Magnetization steps of spins 1/2 on a disdyakis dodecahedron

All 26 sites have spin s = 1/2. H = Σ J Sᵢ·Sⱼ over 72 bonds:
J = 1 on the path 1–2–…–26, 1–4, 1–6, 1–8, 2–4, 2–8, 2–9, 2–18, 3–17, 3–18, 4–6, 4–15, 4–16, 4–17, 5–14, 5–15, 6–8, 6–14, 7–12, 7–14, 8–10, 8–11, 8–12, 9–18, 10–18, 10–21, 10–22, 11–22, 12–14, 12–22, 13–22, 13–25, 14–25, 14–26, 15–24, 15–26, 16–24, 17–19, 17–24, 18–20, 18–21, 19–24, 20–22, 20–23, 20–24, 22–25, 23–25, 24–26
Bound the lowest energy E(S) of each total spin. With M the total Sᶻ, which M are provably the ground state's in H − hM?

Bounds on E(S) are rounded outwards (lower ones down, upper ones up), and the largest ε is rounded up. Gaps, steps and percentages come from the printed numbers.

The polarized state has E(13) = 72×0.25 = 18. A magnon Σ uᵢS⁻ᵢ lowers this by ε if εuᵢ = Σⱼ J sⱼ(uᵢ − uⱼ). Here Σⱼ J sⱼ is 2 on {1,3,5,7,9,11,13,16,19,21,23,26}, 3 on {2,6,10,12,15,17,20,25} and 4 on {4,8,14,18,22,24}, which leads to ε(ε − 2)³(ε − 3)(ε² − 5ε + 11/2)³(ε² − 6ε + 15/2)²(ε² − 9ε + 39/2)(ε³ − 9ε² + 23ε − 13)³ = 0. The largest ε is the top root of ε² − 9ε + 39/2, just under 5.3661. Magnons are bosons whose hard cores and SᶻSᶻ repulsion (J > 0) only raise the energy, so E(13 − k) ≥ 18 − 5.3661k, and ε is the saturation field.

For S = 7, split H − (45/13)M into solvable pieces and their symmetry images, whose minima add up to a lower bound. S(A) sums the spins on the sites A, and a ⊗ b → c gives the sizes of two spins and of their sum. M′ is a piece's own M:
  (3/13) S₂·S(1,3) − (9/26)M′ is least at 1/2 ⊗ 1 → 1/2: (3/13)×(−1) − (9/26)×(1/2) = −21/52 [24 images]
  (6/65) S₄·S(1,3,5,16) − (3/13)M′ is least at 1/2 ⊗ 2 → 3/2: (6/65)×(−3/2) − (3/13)×(3/2) = −63/130 [6 images]
  (6/65) S₄·S(2,6,15,17) is least at 1/2 ⊗ 2 → 3/2: (6/65)×(−3/2) = −9/65 [6 images]
  (24/65) S₄·S(1,2,3,5,6,15,16,17) is least at 1/2 ⊗ 4 → 7/2: (24/65)×(−5/2) = −12/13 [6 images]
  (7/52) S(1,2,4)² − (21/52)M′ is least at spin 1/2: (7/52)×(3/4) − (21/52)×(1/2) = −21/208 [48 images]
Bonds in several pieces get their full J: 2×7/26 + 2×3/13 = 1 on 1–2; 24/65 + 2×7/26 + 6/65 = 1 on 1–4, 2–4 (and bonds equivalent by symmetry). The pieces' fields total 4×21/52 + 4×9/26 + 2×3/13 = 45/13 on 1, 3, 5, 7, 9, 11, 13, 16, 19, 21, 23, 26; 6×21/52 + 3×9/26 = 45/13 on 2, 6, 10, 12, 15, 17, 20, 25; 8×21/52 + 3/13 = 45/13 on 4, 8, 14, 18, 22, 24. Subtract the squares' s(s+1) terms, 189/13. The sum is −24×21/52 − 6×63/130 − 6×9/65 − 6×12/13 − 48×21/208 − 189/13 = −2493/65, so at M = S, E(S) ≥ −2493/65 + (45/13)S.

A moment bound minimizes ⟨H⟩ requiring only ⟨O†O⟩ ≥ 0 for spin polynomials O of a given degree, and that S² acts as S(S+1) in the moments used. From degree 2 it also uses two facts about a sector's lowest state: ⟨[H, Sᵢ·Sⱼ×Sₖ]⟩ = 0, and ⟨[O, [H, O]]⟩ ≥ 0 for O = Σ c Sᵢ·Sⱼ. At S = 7 the sizes are 17 (<0.1 s) and 1104 (10 s) moments. Certified bounds on E(S), with the pieces retuned for each S:
S | multiplets | magnons ≥ | pieces ≥ | degree 1 ≥ | degree 2 ≥ | trial ≤
12 | 25 | 12.633 | 12.293 | −16.259 | 12.633 | 12.634
11 | 299 | 7.267 | 6.586 | −19.370 | 7.473 | 7.567
10 | 2275 | 1.901 | 0.879 | −21.315 | 2.681 | 2.873
9 | 12,350 | −3.465 | −4.828 | −22.993 | −1.662 | −1.434
8 | 50,830 | −8.831 | −10.125 | −24.398 | −5.561 | −5.345
7 | 164,450 | −14.197 | −14.124 | −25.521 | −8.947 | −8.880
6 | 427,570 | −19.563 | −17.572 | −26.346 | −10.491 | −10.131
5 | 904,475 | −24.929 | −18.000 | −26.850 | −11.845 | −11.277
4 | 1,562,275 | −30.295 | −18.000 | −26.998 | −13.001 | −12.262
3 | 2,187,185 | −35.661 | −18.000 | −26.748 | −13.854 | −13.023
2 | 2,414,425 | −41.028 | −18.000 | −26.051 | −14.321 | −13.462
1 | 1,931,540 | −46.394 | −18.000 | −25.057 | −14.400 | −13.571
0 | 742,900 | −51.760 | −18.000 | −24.484 | −14.230 | −13.404

Relative to the spectrum's width, about 18 + 13.571 = 31.571, the worst gaps to the trial energies are 121% for magnons (at S = 0), 24% for pieces (at S = 6), 92% for degree 1 (at S = 12) and 2.7% for degree 2 (at S = 2).

M = S is lowest wherever its trial energy − hS is below the lower bound − hS′ of every other spin S′. That proves these steps below saturation:
  M = 7 between h = −8.88 + 10.491 = 1.611 and −5.561 + 8.88 = 3.319
  M = 8 between h = −5.345 + 8.947 = 3.602 and −1.662 + 5.345 = 3.683
  M = 10 between h = 2.873 + 1.662 = 4.535 and 7.473 − 2.873 = 4.6
  M = 11 between h = 7.567 − 2.681 = 4.886 and 12.633 − 7.567 = 5.066
  M = 12 between h = 12.634 − 7.473 = 5.161 and 18 − 12.634 = 5.366
The widest of these, at 7/13 of the full M, spans 32% of the saturation field. The table leaves M = 0, 1, 2, 3, 4, 5, 6 and 9 undecided.